A moment hierarchy for Fe₁₈ as a ring of 6 diamonds

All 18 sites are Fe³⁺ (s = 5/2). H = Σ J Sᵢ·Sⱼ over 30 bonds (model values, cm⁻¹):
J = 20 on 2–3, 5–6, 8–9, 11–12, 14–15, 17–18
J = 10 on 1–2, 1–3, 1–17, 1–18, 2–4, 3–4, 4–5, 4–6, 5–7, 6–7, 7–8, 7–9, 8–10, 9–10, 10–11, 10–12, 11–13, 12–13, 13–14, 13–15, 14–16, 15–16, 16–17, 16–18
It has 1.0×10¹⁴ states and 768 site symmetries. Enclose its ground-state energy E₀.

Bounds are rounded outwards (lower ones down, upper ones up). Gaps and percentages come from the printed bounds.

Luttinger–Tisza. The matrix J has det(x − J) = x(x + 20)⁷(x − 20)(x − 40)(x² − 20x − 600)²(x² − 20x − 200)². Its lowest eigenvalue is −20 (7-fold), so J + μ ⪰ 0 for μ = 20. Then H + ½Σ μSᵢ² is a sum of squares, and E₀ ≥ −½Σ μ s(s+1) = −½(18×20×8.75) ≥ −1575.0. With s² instead, unentangled states have ⟨H⟩ ≥ −1125.0.

Or split H into solvable pieces and their symmetry images, and add up the minima. S(A) sums the spins on the sites A:
  5 S(1,2,3)² ≥ 5×(1/2)×(3/2) = 3.75 [12 images]
Pairs in several pieces get their full J: 2×10 = 20 on 2–3 (and pairs equivalent by symmetry). Subtract the squares' s(s+1) terms, 180×8.75 = 1575. So E₀ ≥ 12×3.75 − 1575 = −1530. Luttinger–Tisza's optimum would make 5 S(1,2,3)² ≈ 0.0, below its minimum.

Matrix-product states of spin 3 keeping 10, 30, 100 and 300 multiplets (27 s) certify E₀ ≤ −1374.5, −1387.5, −1388.6 and −1388.6. From below, minimize ⟨H⟩ over moments that obey ⟨O†O⟩ ≥ 0 for O in a growing span of operators, and two commutator conditions that any ground state meets. Quadratics are Sᵢ·Sⱼ, Sᵢ×Sⱼ and the symmetric traceless tensors SᵢᵃSⱼᵇ (also with i = j). Gaps are relative to the best trial energy, −1388.6:
  the identity and the 18 spins, which is Luttinger–Tisza with the best μ (10 moments, <0.1 s): E₀ ≥ −1575.0, gap 13%
  + quadratics on the 30 bonds (78 moments, 0.1 s): E₀ ≥ −1409.4, gap 1.5%
  + quadratics on 60 pairs within distance 2 (149 moments, 0.3 s): E₀ ≥ −1403.4, gap 1.1%
  + quadratics on all 153 pairs (303 moments, 0.9 s): E₀ ≥ −1401.3, gap 0.91%
  + ⟨[H, Sᵢ·Sⱼ×Sₖ]⟩ = 0 (303 moments, 0.6 s): E₀ ≥ −1401.1, gap 0.90%
  + ⟨[O†, [H, O]]⟩ ≥ 0 (303 moments, 2 s): E₀ ≥ −1399.7, gap 0.80%
  + Sᵢ(Sⱼ·Sₖ) and Sᵢ·Sⱼ×Sₖ on connected sites (657 moments, 3 s): E₀ ≥ −1395.1, gap 0.47%
So −77.51 ≤ E₀/18 ≤ −77.14. Entanglement gains at least −1125 + 1388.6 = 263.6 cm⁻¹, and the enclosure's width, 6.5, is 2.5% of that.

The quadratics gain 173.7 in reaching −1401.3. That bound falls to −1434.3 (19% of the gain lost) without Sᵢ·Sⱼ, falls to −1552.2 (87% of the gain lost) without Sᵢ×Sⱼ and falls to −1406.4 (3% of the gain lost) without the tensors.

Uncertified mean ⟨Sᵢ·Sⱼ⟩ in the last relaxation (trial state in brackets), for 141 of the 153 pairs:
  distance 1: −3.33 (−2.91) on 24 pairs like 1–2, −4.96 (−5.75) on 6 pairs like 2–3
  distance 2: 5.66 (5.69) on 6 pairs like 1–4, 1.19 (0.89) on 24 pairs like 2–5
  distance 3: −2.40 (−2.07) on 24 pairs like 1–5
  distance 4: 4.90 (4.98) on 6 pairs like 1–7, 1.01 (0.75) on 24 pairs like 2–8
  distance 5: −2.17 (−1.88) on 24 pairs like 1–8
  distance 6: 4.70 (4.80) on 3 pairs like 1–10
The pieces' gap of 10% arises as the trial state's unrounded correlations give 5 S(1,2,3)² ≈ 16 against 3.75.

With ⟨H⟩ at most the trial energy, quadratics and commutators certify that in any ground state ⟨Sᵢ·Sⱼ⟩, averaged over the 24 pairs like 1–2, is in [−3.83, −2.77], out of [−8.75, 6.25]. Likewise S(S+1) ≤ 16.3, so the total spin is at most 3.